The one-dimensional soft-Coulomb model of [Be–He–H]³⁺

Four electrons on a continuous line repel by w(r) = 1/√(r² + 2.25), in atomic units. Fixed nuclei of charges 4, 2 and 1 at x = −1.5, 0 and 1.5 attract each with v(x) = −4/√((x + 1.5)² + 2.25) − 2/√(x² + 2.25) − 1/√((x − 1.5)² + 2.25). E is the lowest singlet, and E′ the second singlet. Nuclear repulsion is not included.

Bounds, including those on v and orbital energies, are rounded outwards (lower ones down, upper ones up). Gaps come from the printed numbers.

Cutting the line at ±12 with Neumann conditions can only lower E, and v ≥ −0.617 outside. With one, two, three or four electrons out there, their repulsion dropped and the rest bounded as below, the energy is at least −8.621 − 0.617 = −9.238, −6.625 − 2 × 0.617 = −7.859, −3.589 − 3 × 0.617 = −5.440 or −4 × 0.617 = −2.468. So a lower bound for |x| < 12 holds on the whole line, up to −9.238.

At the nuclei, v(−1.5) = −8/3 − 2/√4.5 − 1/√11.25 = −3.908, v(0) = −4/√4.5 − 4/3 − 1/√4.5 = −3.690 and v(1.5) = −4/√11.25 − 2/√4.5 − 2/3 = −2.802. Inside the cuts, orbitals 1 to 4 have energies of at least −3.589, −2.877, −2.283, −1.811. Dropping w gives E ≥ −2 × 3.589 − 2 × 2.877 = −12.932.

A preliminary trial state gives E ≤ −10.18. Bazley's inequality w ≥ P[P(w + c)⁻¹P]⁻¹P − c holds for any projection P and shift c > 0. If P keeps the orbital products with energy under the cutoff −10.18 + 6c, all others stay at or above −10.18, and a finite matrix gives the bound. Projected singly, the pairs in the orbitals (1,1,2,2), even or odd under exchange, would trade means for harmonic means:
pair | number | ⟨w⟩ | 1/⟨1/(w + 0.1)⟩ − 0.1
(1,1) even | 1 | 0.561 | 0.542
(1,2) odd | 3 | 0.485 − 0.061 ≈ 0.424 | 0.403
(1,2) even | 1 | 0.485 + 0.061 ≈ 0.546 | 0.523
(2,2) even | 1 | 0.463 | 0.418
First order is about −12.932 + 0.561 + 3 × 0.424 + 0.546 + 0.463 ≈ −10.090. The cutoff −9.58 keeps 61 singlets and gives −10.185. The best trial state's main configurations in the first eight orbitals have these uncertified weights.
orbitals | energy | in that matrix's lowest state | in the best trial state
(1,1,2,2) | −2 × 3.589 − 2 × 2.877 = −12.932 | 0.9099 | 0.9084
(1,1,2,4) | −2 × 3.589 − 2.877 − 1.811 = −11.866 | 0.0527 | 0.0535
(1,2,2,3) | −3.589 − 2 × 2.877 − 2.283 = −11.626 | 0.0245 | 0.0248
(1,1,2,3) | −2 × 3.589 − 2.877 − 2.283 = −12.338 | 0.0065 | 0.0066
(1,1,3,3) | −2 × 3.589 − 2 × 2.283 = −11.744 | 0.0056 | 0.0057
all others | – | 0.0008 | 0.0010

Rayleigh–Ritz with walls at ±12 gives upper bounds, and gaps are relative to w's effect, 2.75.
c | cutoff | Neumann states | lower | upper | gap | time
0.1 | −9.58 | 61 | −10.1843 | −10.1801 | 0.15% | 90 ms
0.3 | −8.38 | 203 | −10.18152 | −10.18058 | 0.034% | 0.17 s
0.7 | −5.98 | 1289 | −10.18080 | −10.18068 | 0.0044% | 1.4 s
So −10.18080 ≤ E ≤ −10.18068. Removing electrons in turn (the least spin is lowest, by Lieb–Mattis) leaves [Be–He–H]⁴⁺ in [−8.62064, −8.62057], costing 1.56004 to 1.56023, then [Be–He–H]⁵⁺ in [−6.62415, −6.62414], costing 1.99642 to 1.99650, then [Be–He–H]⁶⁺ in [−3.58877, −3.58876], costing 3.03537 to 3.03539.

The same method encloses the other state.
state | bound without w (inside the cuts) | main orbitals and weight | lower | upper | minus E
second singlet | −12.338 | (1,1,2,3), 83% | −9.67133 | −9.67106 | [0.50935, 0.50974]

Moving the three nuclei gives:
spacings | nuclear repulsion | that plus E | E′ − E
0.5, 0.5 | 10w(0.5) + 4w(1) = 8.5434 | [−2.48395, −2.48349] | [0.58623, 0.58710]
1, 1 | 10w(1) + 4w(2) = 7.1470 | [−3.51460, −3.51422] | [0.56020, 0.56090]
1.5, 1.5 | 10w(1.5) + 4w(3) = 5.906615 | [−4.27419, −4.27406] | [0.50935, 0.50974]
2, 2 | 10w(2) + 4w(4) = 4.9363 | [−4.74436, −4.74360] | [0.44802, 0.44951]
3, 3 | 10w(3) + 4w(6) = 3.6282 | [−5.16924, −5.16862] | [0.34254, 0.34375]
The total falls at each step outwards.